Ground-state energy of soft matter in 7 dimensions with the Hertzian repulsion max(0, 1 − r/2)^(5/2)

Identical classical particles lie in 7 dimensions at mean density 1, with the pair energy v(r) = max(0, 1 − r/2)^(5/2). They may coincide. Bound e₀, the infimum of the energy per particle e over all periodic configurations, with any cell and any number of particles in it.

Bounds are rounded outwards (lower ones down, upper ones up). Unless stated otherwise, gaps come from the printed bounds, and shares of the gap are rounded so that they add up.

Poisson summation gives, for any smooth and rapidly falling radial h,
e = [ĥ(0) − h(0)]/2 + ½ Σ n (v − h)(r) + ½ Σ m ĥ(k),
where n is the mean number of partners at distance r, m ≥ 0 is the Bragg intensity at |k| > 0 (1 for each reciprocal vector of a lattice), and transforms use exp(−2πik·x). The first term is Cohn and Kumar's bound if h ≤ v and ĥ ≥ 0. Numerically v̂(0) = 8.938, and v̂ dips to −0.0059 at k = 0.97, so h = v isn't allowed. The E₇* crystal has its first Bragg shell at 1.346, and putting that at the dip would take (1.346/0.97)⁷ = 9.9 particles per site.

The best trial crystal from a wider scan, and four of its rivals, with each pair on a site costing v(0) = 1. Both v and e use the unrounded r, and e covers all shells, with the tail bounded.
crystal | per site | first three r (n) on other sites | v(r) | e, at most
D₇ | 1 | 1.281 (84), 1.811 (574), 2.219 (1288) | 0.0775, 0.00273, 0 | 4.040
E₇ | 1 | 1.346 (126), 1.903 (756), 2.331 (2072) | 0.0612, 0.000513, 0 | 4.048
ℤ⁷ | 1 | 1 (14), 1.414 (84), 1.732 (280) | 0.177, 0.0464, 0.00657 | 4.108
A₇ | 2 | 1.346 (112), 1.903 (840), 2.331 (1792) | 0.0612, 0.000513, 0 | 4.141
A₇* | 3 | 1.27 (48), 1.662 (168), 1.859 (336) | 0.0806, 0.0117, 0.00133 | 4.204
Thick alternating slabs of two crystals do better: E₇ with 1 per site (volume 0.96 per particle, e ≤ 4.2243) and D₇ with 1 per site (volume 1.01 per particle, e ≤ 3.9921). The lever rule gives them 1/5 and 4/5 of the particles, so e₀ ≤ 4.039.

A certificate of degree 3. With x = 0.5πr² and y = πk²/0.5, the transform takes x, x², x³ times e⁻ˣ to 3.5 − y, 15.75 − 9y + y², 86.625 − 74.25y + 16.5y² − y³ times 0.5^(−7/2) e⁻ʸ. So
h = (0.656 + 0.091x + 0.0197x² − 0.00907x³) e⁻ˣ has
ĥ = 0.5^(−7/2) (0.49908625 + 0.4051475y − 0.129955y² + 0.00907y³) e⁻ʸ.
Interval arithmetic proves h ≤ v and ĥ ≥ 0. It's nearly tight at r = 0.74 (v = 0.3150, h = 0.3144), r = 1.89 (v = 0.0007094, h = 0.0006750) and k = 1.11 (ĥ = 0.00027). With ĥ(0) = 5.6465 it gives e₀ ≥ 2.4.

Higher degrees, verified in the same way, with the best of five widths. Gaps are relative to the correlation energy, 0.430, by which the upper bound undercuts the 4.469 of uncorrelated particles. The shells (uncertified) are the first with a weight over 0.001 in the relaxed optimum, the cheapest n, m ≥ 0 that obey Poisson's formula to that degree. No configuration need have them.
degree | x/πr² | r (n) | k (m) | lower bound | gap | seconds (for that width)
3 | 0.5 | 0.745 (12.9), 1.891 (1560) | 1.111 (151) | 2.54 | 349% | 0.05
7 | 1 | 0.494 (10.9), 1.863 (1243) | 0.982 (96.4), 1.489 (476) | 3.453 | 136% | 0.04
15 | 1 | 0.463 (10.8), 1.861 (1198), 2.587 (5597) | 0.979 (100), 1.467 (508) | 3.565 | 110% | 0.1
27 | 1 | 0.471 (10.9), 1.86 (1185), 2.552 (4334) | 0.977 (98.5), 1.465 (486) | 3.571 | 109% | 0.2
41 | 1.5 | 0.471 (11), 1.859 (1185), 2.55 (4257) | 0.977 (98.3), 1.465 (485) | 3.571 | 109% | 0.4
So 3.571 ≤ e₀ ≤ 4.039.

The gap, from unrounded values, shell by shell in the best trial state (within a slab, m is multiplied by its density):
crystal, per site | shell | n or m | share of gap
E₇, 1 | r = 1.338 | 126 | 12.2%
E₇, 1 | r = 1.892 | 756 | 0.5%
E₇, 1 | k = 1.294 | 58.3 | 3.2%
E₇, 1 | k = 1.495 | 131 | 0.1%
D₇, 1 | r = 1.283 | 84 | 36.4%
D₇, 1 | r = 1.814 | 574 | 2.7%
D₇, 1 | k = 1.103 | 13.9 | 6.7%
D₇, 1 | k = 1.459 | 127 | under 0.1%
The density difference between the slabs, which is intensity near k = 0, supplies 0.3%. Farther shells supply 37.9%.

The last h also proves e₀ ≥ 3.9689ρ − 0.3979 at every density ρ.